Building the Kantorovich potential of six electrons on 11 sites of a kagome lattice

A finite lattice model has six electrons, at most one per site. Along two unit vectors at 60°, the sites are A (2,0), B (3,0), C (4,0), D (2,1), E (0,2), F (1,2), G (2,2), H (3,2), J (4,2), K (0,3), L (2,3):

    A B C
     D
  E F G H J
   K   L

The softened Coulomb pair energy 240/(r + 2) is rounded to w = 80, 64, 60, 52, 48, 44, 43, 40 at squared distances r² = 1, 3, 4, 7, 9, 12, 13, 16. The mean occupations are ρ = A 0.9, B 0.6, C 0.4, D 0.7, E 0.9, F 0.7, G 0.4, H 0.2, J 0.1, K 0.8, L 0.3. A plan is a mixture of configurations (lists of occupied sites) with these means, and V is the least mean repulsion of any plan. No quantum state with these occupations has less.

The pair energies are
   B  C  D  E  F  G  H  J  K  L
A 80 60 80 60 64 60 52 44 52 48
B    80 80 52 60 64 60 52 48 52
C       64 44 52 60 64 60 43 52
D          64 80 80 64 52 60 60
E             80 60 48 40 80 52
F                80 60 48 80 64
G                   80 60 64 80
H                      80 52 80
J                         43 64
K                            60

Given any potential u on the sites, call a configuration's repulsion minus its sum of u its net energy. If c is the lowest of the 462 net energies, averaging gives V ≥ c + Σ u_i ρ_i. Start from the Hartree potential Σ_{j≠i} w_ij ρ_j, rounded: u = A 322, B 346, C 316, D 375, E 321, F 374, G 380, H 344, J 294, K 321, L 331. The lowest is BDEFJL, with c = 900 − 346 − 375 − 321 − 374 − 294 − 331 = −1141, so V ≥ −1141 + 2043.3 = 902.3.

If every lowest configuration has at most k electrons in a set S, but ρ(S) > k, raising u on S by δ gains δ(ρ(S) − k), until a fuller configuration ties. Each step scans many sets for an S with a large gain. It lists the configurations that are lowest, then one that ties with them soonest and its present net energy. A site written twice counts double, and is raised by 2δ.
1. S = ABDEFK has ρ = 4.6 but gets 4 from BDEFJL. BDEFHK has 5 there, at 968 − 346 − 375 − 321 − 374 − 344 − 321 = −1113, so δ = 28. Now u = (350, 374, 316, 403, 349, 402, 380, 344, 294, 349, 331), c = −1253, V ≥ 919.1.
2. S = ACEK has ρ = 3 but gets at most 2 from BDEFHK, BDEFJL. ABEFHK has 3 there, at 928 − 350 − 374 − 349 − 402 − 344 − 349 = −1240, so δ = 13. Now u = (363, 374, 329, 403, 362, 402, 380, 344, 294, 362, 331), c = −1279, V ≥ 932.1.
3. S = ADEFGKL has ρ = 4.7 but gets 4 from ABEFHK, BDEFHK. ACDEKL has 5 there, at 879 − 363 − 329 − 403 − 362 − 362 − 331 = −1271, so δ = 8. Now u = (371, 374, 329, 411, 370, 410, 388, 344, 294, 370, 339), c = −1311, V ≥ 937.7.
4. S = ABDEFGL has ρ = 4.5 but gets 4 from ABEFHK, ACDEKL, ACDFKL, BDEFHK. ABDEKL has 5 there, at 928 − 371 − 374 − 411 − 370 − 370 − 339 = −1307, so δ = 4. Now u = (375, 378, 329, 415, 374, 414, 392, 344, 294, 370, 343), c = −1327, V ≥ 939.7.
5. S = G has ρ = 0.4 but gets none from ABDEKL, ABDFKL, ABEFHK, ACDEKL, ACDFKL, BDEFHK. ABEGJK has 1 there, at 859 − 375 − 378 − 374 − 392 − 294 − 370 = −1324, so δ = 3. Now u = (375, 378, 329, 415, 374, 414, 395, 344, 294, 370, 343), c = −1327, V ≥ 940.9.
6. S = EFGKL has ρ = 3.1 but gets 3 from ABDEKL, ABDFKL, ABEFHK, ABEGJK, ABFGJK, ACDEGK, ACDEKL, ACDFKL, BDEFHK, BDEGJK. ABEFGL has 4 there, at 956 − 375 − 378 − 374 − 414 − 395 − 343 = −1323, so δ = 4. Now u = (375, 378, 329, 415, 378, 418, 399, 344, 294, 374, 347), c = −1339, V ≥ 941.3.
7. S = ADEFJ has ρ = 3.3 but gets at most 3 from ABDEKL, ABDFKL, ABEFGL, ABEFHK, ABEGJK, ABEGKL, ABFGJK, ACDEGK, ACDEKL, ACDFKL, BDEFHK, BDEGJK. ABEFGJ has 4 there, at 904 − 375 − 378 − 378 − 418 − 399 − 294 = −1338, so δ = 1. Now u = (376, 378, 329, 416, 379, 419, 399, 344, 295, 374, 347), c = −1342, V ≥ 941.6.
8. S = AABDDEEFFGK has ρ = 8.2 but gets at most 8 from ABDEKL, ABDFKL, ABEFGJ, ABEFGL, ABEFHK, ABEGJK, ABFGJK, ACDEFL, ACDEGK, ACDEKL, ACDFKL, BDEFHK, BDEFJK, BDEGJK. ABEFGK has 9 there, at 984 − 376 − 378 − 379 − 419 − 399 − 374 = −1341, so δ = 1. Now u = (378, 379, 329, 418, 381, 421, 400, 344, 295, 375, 347), c = −1350, V ≥ 941.8.

No set is short now, yet the lowest configurations still can't be mixed into ρ. Maximizing over all potentials at once, a linear program, gives u = (380, 392, 340, 420, 381, 421, 398, 342, 293, 373, 343), c = −1361 and V ≥ 942. Its lowest configurations do yield a plan, which attains that bound:
probability | configuration | repulsion | sum of u
0.3 | ACDEGK | 931 | 2292
0.2 | ABEFHK | 928 | 2289
0.1 | ABDEFL | 976 | 2337
0.1 | ABDFKL | 968 | 2329
0.1 | ABEFGK | 984 | 2345
0.1 | ACDEFL | 924 | 2285
0.1 | BDEFJK | 919 | 2280
Hence V = 0.3·931 + 0.2·928 + 0.1·976 + 0.1·968 + 0.1·984 + 0.1·924 + 0.1·919 = 942, which is 79.4 below the mean field, Σ_{i<j} w_ij ρ_i ρ_j = 1021.4. Relative to that 79.4, the gap was 50% initially, 12% after step 2, 2.9% after step 4, 0.88% after step 6 and 0.25% after step 8.

Since c doesn't depend on ρ, the same u is a tangent bound for every other density:
charge moved | tangent bound | exact | an optimal plan
0.1 from G to D | 942 + 0.1·22 = 944.2 | 945.1 | 0.3 ACDEGK + 0.2 ABDEFL + 0.2 ABEFHK + 0.1 ABDFKL + 0.1 ACDEFK + 0.1 BDEFJK
0.2 from K to D | 942 + 0.2·47 = 951.4 | 952.8 | 0.3 ABDEFL + 0.3 ACDEGK + 0.1 ABDFJK + 0.1 ABEFHK + 0.1 ACDEFG + 0.1 BDEFHK
0.3 from K to C | 942 − 0.3·33 = 932.1 | 934.1 | 0.2 ABCEFG + 0.2 ACDEFL + 0.2 ACDEGK + 0.1 ABDEHK + 0.1 ABDFJK + 0.1 ABEFHK + 0.1 BCDEFL
0.3 from L to F | 942 + 0.3·78 = 965.4 | 970.4 | 0.3 ABEFGK + 0.3 ACDEFK + 0.1 ABDEFH + 0.1 ABDFJK + 0.1 ACDEFG + 0.1 BDEFHK